Exactly solvable pieces for the spin-1/2 Heisenberg model on an eight-coordinated hexagonal net, J = (1, 1/2)

Spins 1/2 sit on an infinite eight-coordinated hexagonal net. Its 3D cell has three sites (A1 to A3), and A2(2,1,0) is A2 shifted by (2,1,0) cells. Each cell's twelve bonds form two symmetry classes:
class 1, J₁ = 1: A1–A2, A1–A2(2,1,0), A1–A3(0,0,1), A1–A3(1,−1,1), A2–A3, A2–A3(−1,−2,0) (making separate nets)
class 2, J₂ = 1/2: A1–A1(0,1,0), A1–A1(1,1,0), A2–A2(1,0,0), A2–A2(0,1,0), A3–A3(1,0,0), A3–A3(1,1,0) (making sheets)
H = Σ J Sᵢ·Sⱼ counts each bond once, with ħ = 1. Bound the ground-state energy per site, e.

Decimal bounds are rounded outwards (lower ones down, upper ones up). Gaps and percentages come from the printed numbers.

Let cₖ be the mean of ⟨S·S⟩ over class k. The classes have 2 and 2 bonds per site, so e = 2c₁ + c₂. An operator inequality on a small piece, averaged over its symmetry copies, constrains c₁ and c₂ in any state. Minimizing e under such constraints gives a lower bound. A piece's sites are numbered as listed, and a sum of spins shares its letter with its quantum number.

Single bonds allow −3/4 ≤ c₁, c₂ ≤ 1/4, so e ≥ −9/4, with the optimum c = (−3/4, −3/4).

Stars.
(a) On the four-arm star {A1, A2, A3(0,0,1), A2(2,1,0), A3(1,−1,1)}, K = S₂+S₃+S₄+S₅ and T = S₁+K give S₁·K = (1/2)T(T+1) − (1/2)K(K+1) − 3/8, with minimum −3/2 at (K, T) = (2, 3/2) (next −1 at (1, 1/2), then 0 at (0, 1/2)). Its four bonds of class 1 give 4c₁ ≥ −3/2, which the last optimum's −3 violates.
(b) On the eight-arm star {A1, A2, A1(0,1,0), A1(0,−1,0), A3(0,0,1), A1(1,1,0), A1(−1,−1,0), A2(2,1,0), A3(1,−1,1)}, K = S₂+…+S₉ and T = S₁+K give S₁·K = (1/2)T(T+1) − (1/2)K(K+1) − 3/8, with minimum −5/2 at (K, T) = (4, 7/2) (next −2 at (3, 5/2), then −3/2 at (2, 3/2)). Its bonds 1–2, 1–5, 1–8, 1–9 (class 1) and 1–3, 1–4, 1–6, 1–7 (class 2) give 4c₁ + 4c₂ ≥ −5/2, which the last optimum's −6 violates.
By (a) and (b), e = (1/4)(4c₁) + (1/4)(4c₁ + 4c₂) ≥ −3/8 − 5/8 = −1, now at c = (−3/8, −1/4).

Complete multipartite pieces.
(c) On the square {A1, A2(1,0,0), A2, A1(−1,−1,0)} (opposite corners first), K = S₁+S₂, L = S₃+S₄ and T = K+L give K·L = (1/2)T(T+1) − (1/2)L(L+1) − (1/2)K(K+1), with minimum −2 at (K, L, T) = (1, 1, 0) (next −1 at (1, 1, 1)). Its bonds 1–3, 2–4 (class 1) and 1–4, 2–3 (class 2) give 2c₁ + 2c₂ ≥ −2, which the last optimum's −5/4 satisfies.
They gain nothing, as c = (−3/8, −1/4) still satisfies both inequalities kept for these pieces. The other is 4c₂ ≥ −2, from equal weights on the square {A1, A1(1,0,0), A1(0,−1,0), A1(1,1,0)} (opposite corners first).

Trial states give upper bounds.
Point the spins in a plane, with A1 at 0°, A2 at 180°, A3 at 0°, and turn them by 120°, 120° and 180° per cell along the three axes. Then c₁ = (1/4)cos 180° and c₂ = (1/4)cos 120°, so e ≤ −5/8 = −0.625.
Put A3 down and A1 and A2 up, reversing with each step along the second axis. Then 4 of 6 and 4 of 6 bonds are antiparallel, so c = (−1/12, −1/12) and e ≤ −1/4 = −0.25.
On each antiparallel bond of class 1, with i up and j down, now apply exp(−2iθ SˣᵢSʸⱼ), and write s = sin θ, u = cos θ. These gates commute, and a partner of spin S shortens a site's mean spin by u^(2S). Summing 2S over a site's partners gives m = 2 (A1) and 3 (A2, A3). With g = uᵐ⁻¹, a gated bond's ⟨S·S⟩ is multiplied by gᵢgⱼ + s(gᵢ + gⱼ), and any other's by u^(2S) for each partner that its ends don't share:
  c₁ = −(1/12)u³ − (1/12)u⁴ + (1/12)u⁵ − (1/12)su − (1/4)su²
  c₂ = −(1/12)u⁴
At s = 0.46, c ≈ (−0.1888, −0.0518) and e ≤ −0.4294.

Each row keeps the pieces above it, except in the last column. Gaps run from the exact fractions above to the −5/8 of the coplanar state, relative to its magnitude.
pieces added | inequalities kept for these pieces (the strongest for each left side) | e ≥ | gap | e ≥ from these and single bonds
single bonds | 4 | −2.2500 | 260% | −2.2500
stars | 7 | −1.0000 | 60% | −1.0000
complete multipartite pieces | 2 | −1.0000 | 60% | −1.7500
The last column also rests on:
  for complete multipartite pieces, e = c₁ + (1/2)(2c₁ + 2c₂) ≥ −3/4 − 1 = −7/4
Of the inequalities kept in all rows together, five aren't printed above, as no bound in the table needs them.

So −1.0000 ≤ e ≤ −0.6250. The coplanar state, with c = (−1/4, −1/8), leaves slack 1/2 in (a) and 1 in (b). Multiplied by 1/4 and 1/4, that is 33% and 67% of the gap of 3/8. With e ≤ −5/8, single bonds and the lettered inequalities force −0.375 ≤ c₁ ≤ 0.000; −0.625 ≤ c₂ ≤ 0.125.

Varying J₂ alone also uses:
  4c₂ ≥ −3/2, from equal weights on the four-arm star {A1, A1(0,1,0), A1(0,−1,0), A1(1,1,0), A1(−1,−1,0)}
The bound is then a broken line:
J₂ | optimal c | e ≥
0 to 1 | (−3/8, −1/4) | −3/4 − (1/2)J₂
1 to 2 | (−1/4, −3/8) | −1/2 − (3/4)J₂